Bound states of a network with six attractive vertices and four leads

The wires are AB, AD, BC, CD, CE, EF, FG, GH, GI, HJ, HK, IL, LM of length 1. Half-infinite leads start at B (two of them), C and E. A continuous ψ has the energy ∫ψ′² + Σαψ(vertex)², with α = −1/2 at A, B, E, H, I and M; α = 0 at C, G and J; α = 2 at K; α = 3 at D, F and L. Count the levels λ = −κ² below the continuum, and bound them.

Bounds on λ and κ are rounded outwards (lower ones down, upper ones up).

For given vertex values, named after the vertices, the least energy is approached with ψ linear on the wires and nearly constant on the leads:

3A²/2 + 3B²/2 + 3C² + 5D² + 3E²/2 + 5F² + 3G² + 5H²/2 + 3I²/2 + J² + 3K² + 5L² + M²/2 − 2AB − 2AD − 2BC − 2CD − 2CE − 2EF − 2FG − 2GH − 2GI − 2HJ − 2HK − 2IL − 2LM
= (J − H)² + 3(K − H/3)² + (7/6)(H − 6G/7)² + (1/2)(M − 2L)² + 3(L − I/3)² + (7/6)(I − 6G/7)² + (9/7)(G − 7F/9)² + (38/9)(F − 9E/38)² + (24/19)(E − 19C/24)² + (3/2)(A − 2B/3 − 2D/3)² + (5/6)(B − 6C/5 − 4D/5)² + (121/120)(C − 216D/121)² + (71/121)D².

No square is negative, so nothing lies below zero.

Cutting every wire at its midpoint lowers all levels, and forcing ψ = 0 at a vertex's neighbours raises the lowest. Either way, each attractive vertex is left at the centre of a star, whose κ solves one equation.

vertex | cut star | pinned star
A, I | κ[2 tanh(κ/2)] = 1/2, κ ≤ 0.723 | unbound: Σ1/ℓ = 2 ≥ 1/2
B | κ[2 + 2 tanh(κ/2)] = 1/2, κ ≤ 0.225 | unbound: Σ1/ℓ = 2 ≥ 1/2
E | κ[1 + 2 tanh(κ/2)] = 1/2, κ ≤ 0.367 | unbound: Σ1/ℓ = 2 ≥ 1/2
H | κ[3 tanh(κ/2)] = 1/2, κ ≤ 0.586 | unbound: Σ1/ℓ = 3 ≥ 1/2
M | κ[tanh(κ/2)] = 1/2, κ ≤ 1.044 | unbound: Σ1/ℓ = 1 ≥ 1/2

So the stars only exclude levels below −1.09.

With R the inverse of the zero-energy form's matrix, changing one α by −1/Rᵥᵥ makes that form singular, and a level passes through zero.

vertex | α | Rᵥᵥ | the count becomes
A | −1/2 | 966/71 | 1 for α < −277/483 ≈ −0.573
B | −1/2 | 1234/71 | 1 for α < −344/617 ≈ −0.558
C | 0 | 456/71 | 1 for α < −71/456 ≈ −0.156
D | 3 | 121/71 | 1 for α < 292/121 ≈ 2.41
E | −1/2 | 342/71 | 1 for α < −121/171 ≈ −0.708
F | 3 | 36/71 | 1 for α < 37/36 ≈ 1.03
G | 0 | 77/71 | 1 for α < −71/77 ≈ −0.922
H | −1/2 | 822/497 | 1 for α < −454/411 ≈ −1.10
I | −1/2 | 822/497 | 1 for α < −454/411 ≈ −1.10
J | 0 | 2.654 | 1 for α < about −0.377
K | 2 | 257/497 | 1 for α < 17/257 ≈ 0.0661
L | 3 | 257/497 | 1 for α < 274/257 ≈ 1.07
M | −1/2 | 4.068 | 1 for α < about −0.746